Ground-state bootstrap of four planar rotors with chiral coupling

The angles φⱼ have period 2π, and nⱼ = −i ∂/∂φⱼ has no cut-off. H = 2n₁² + n₂² + n₃² + n₄² + V, with
  V = 2 cos φ₄ + 6 sin(φ₁ − φ₃) + 6 sin(φ₁ − φ₂) + 6 sin(φ₂ − φ₄).
Bound the ground energy E₀ on both sides.

Bounds, including derived ones, are rounded outwards (lower ones down, upper ones up). Gaps and growth factors come from the printed numbers.

The ground state is invariant under (φ₁, φ₂, φ₃, φ₄) → (−φ₁, −φ₂ + π, −φ₃ + π, −φ₄). For an angle θ, write i[H, θ] = 2κm with [θ, m] = i, and V′ = i[m, V]. The stationarity of m sin tθ is the recursion 2κt⟨m cos tθ m⟩ = ⟨V′ sin tθ⟩ − ½κt³⟨cos tθ⟩. For instance, at t = 1:
  θ = φ₁ − φ₃: κ = 3, m = (2n₁ − n₃)/3, V′ = 6 cos(φ₁ − φ₃) + 4 cos(φ₁ − φ₂)
    ⟨m cos θ m⟩ = (−3⟨cos(φ₁ − φ₃)⟩ + 4⟨sin(φ₂ − φ₃)⟩ + 6⟨sin(2φ₁ − 2φ₃)⟩ + 4⟨sin(2φ₁ − φ₂ − φ₃)⟩)/12
  θ = φ₁ − φ₂: κ = 3, m = (2n₁ − n₂)/3, V′ = 4 cos(φ₁ − φ₃) + 6 cos(φ₁ − φ₂) − 2 cos(φ₂ − φ₄)
    ⟨m cos θ m⟩ = (−2⟨sin(φ₁ − φ₄)⟩ − 3⟨cos(φ₁ − φ₂)⟩ − 4⟨sin(φ₂ − φ₃)⟩ + 4⟨sin(2φ₁ − φ₂ − φ₃)⟩ + 6⟨sin(2φ₁ − 2φ₂)⟩ − 2⟨sin(φ₁ − 2φ₂ + φ₄)⟩)/12
  θ = φ₂ − φ₄: κ = 2, m = 0.5n₂ − 0.5n₄, V′ = sin φ₄ − 3 cos(φ₁ − φ₂) + 6 cos(φ₂ − φ₄)
    ⟨m cos θ m⟩ = −0.125⟨cos φ₂⟩ − 0.375⟨sin(φ₁ − φ₄)⟩ − 0.25⟨cos(φ₂ − φ₄)⟩ + 0.125⟨cos(φ₂ − 2φ₄)⟩ + 0.375⟨sin(φ₁ − 2φ₂ + φ₄)⟩ + 0.75⟨sin(2φ₂ − 2φ₄)⟩

For a real periodic F, H is the local energy ε = (H exp F)/exp F plus a positive form in the operators ∂ⱼ − ∂ⱼF. Take
  F = −0.6 cos φ₄ − 0.8 sin(φ₁ − φ₃) − 0.6 sin(φ₁ − φ₂) − 0.9 sin(φ₂ − φ₄)
  ∂₁F = −0.8 cos(φ₁ − φ₃) − 0.6 cos(φ₁ − φ₂)
  ∂₂F = 0.6 cos(φ₁ − φ₂) − 0.9 cos(φ₂ − φ₄)
  ∂₃F = 0.8 cos(φ₁ − φ₃)
  ∂₄F = 0.6 sin φ₄ + 0.9 cos(φ₂ − φ₄)
  ε = −2.49 − 0.54 sin φ₂ + 1.4 cos φ₄ + 0.54 cos(φ₁ − φ₄) + 3.6 sin(φ₁ − φ₃) + 4.2 sin(φ₁ − φ₂) + 4.2 sin(φ₂ − φ₄) − 0.96 cos(φ₂ − φ₃) + 0.18 cos 2φ₄ + 0.54 sin(φ₂ − 2φ₄) − 0.96 cos(2φ₁ − 2φ₃) − 0.96 cos(2φ₁ − φ₂ − φ₃) − 0.54 cos(2φ₁ − 2φ₂) + 0.54 cos(φ₁ − 2φ₂ + φ₄) − 0.81 cos(2φ₂ − 2φ₄)
A sum of squares proves ε ≥ −14.1, so E₀ ≥ −14.1. With more harmonics,
  F = −0.68 cos φ₄ − 0.99 sin(φ₁ − φ₃) − 0.67 sin(φ₁ − φ₂) − 0.85 sin(φ₂ − φ₄) + 0.3 cos(φ₂ − φ₃) + 0.05 cos(2φ₁ − 2φ₃) + 0.01 cos(2φ₁ − φ₂ − φ₃)
  ε = −3.2027 − 0.578 sin φ₂ + 1.32 cos φ₄ + 0.5695 cos(φ₁ − φ₄) + 2.9005 sin(φ₁ − φ₃) + 4.2375 sin(φ₁ − φ₂) + 4.3 sin(φ₂ − φ₄) − 0.7316 cos(φ₂ − φ₃) + 0.255 sin(φ₃ − φ₄) + 0.2312 cos 2φ₄ + 0.578 sin(φ₂ − 2φ₄) + 0.0085 sin(2φ₁ − φ₃ − φ₄) − 0.87015 cos(2φ₁ − 2φ₃) − 1.2566 cos(2φ₁ − φ₂ − φ₃) − 0.67335 cos(2φ₁ − 2φ₂) − 0.431 sin(φ₁ + φ₂ − 2φ₃) − 0.201 sin(φ₁ − 2φ₂ + φ₃) + 0.5695 cos(φ₁ − 2φ₂ + φ₄) − 0.7225 cos(2φ₂ − 2φ₄) − 0.255 sin(2φ₂ − φ₃ − φ₄) + 0.09 cos(2φ₂ − 2φ₃) − 0.297 sin(3φ₁ − 3φ₃) − 0.1835 sin(3φ₁ − φ₂ − 2φ₃) − 0.0335 sin(3φ₁ − 2φ₂ − φ₃) + 0.03 cos(2φ₁ + φ₂ − 3φ₃) + 0.0085 sin(2φ₁ − 2φ₂ − φ₃ + φ₄) + 0.015 cos(4φ₁ − 4φ₃) + 0.005 cos(4φ₁ − φ₂ − 3φ₃) + 0.0005 cos(4φ₁ − 2φ₂ − 2φ₃)
Now ε ≥ −13.4, so E₀ ≥ −13.4.

At level L, an operator O combines products of up to L of V's exponentials, and of up to L − 1 with one nⱼ. Every state has ⟨O†O⟩ ≥ 0, and the ground state is stationary and has ⟨O†[H, O]⟩ ≥ 0 too. The least and greatest ⟨H⟩ that they allow bound E₀, by exactly checked semidefinite duals. The gap is from the lower bound to the best trial energy, relative to the zero-point energy, E₀ − min V ≈ 8.07.

L | operators | lower, from ⟨O†O⟩ alone | lower | upper | gap | seconds
1 | 13 | −12.78 | −12.62 | none | 0.085 | 0.1
2 | 77 | −11.992 | −11.956 | −8.20 | 0.0027 | 40

Trial states give E₀ ≤ −10.99 (a product state) and E₀ ≤ −11.934 (all |nⱼ| ≤ 6). With constraints left out at level 2:

restriction | lower | distance from the best trial energy grows by
no new operator uses φ₁ − φ₃ | −12.13 | ×8.9
no new operator uses φ₁ − φ₂ | −12.11 | ×8.0
no new operator uses φ₄ | −11.999 | ×3.0

The constraints bound other means too. The last two columns are uncertified.

mean of | certified at level 2, with ⟨H⟩ ≤ the trial energy | an optimum of ⟨O†O⟩ ≥ 0 at level 1 | product state
sin(φ₁ − φ₂) | [−0.778, −0.765] | −0.78 | −0.75
sin(φ₁ − φ₃) | [−0.772, −0.758] | −0.77 | −0.71
sin(φ₂ − φ₄) | [−0.8110, −0.8028] | −0.81 | −0.77
cos φ₄ | [−0.808, −0.783] | −0.80 | −0.87

O = −sin φ₄ − 0.2 cos(φ₁ − φ₃) + 0.3 cos(φ₁ − φ₂) + 0.6 cos(φ₂ − φ₄) has zero mean, ⟨O[H, O]⟩ ≤ 0.34 and ⟨O²⟩ ≥ 0.208, so E₁ − E₀ ≤ 1.635 (diagonalization gives 0.839). The harmonic approximation min V + ½Σω, with min V ≈ −20 and ω ≈ 0.94, 2.99, 5.31, 7.87, gives −11.445, which is provably too high.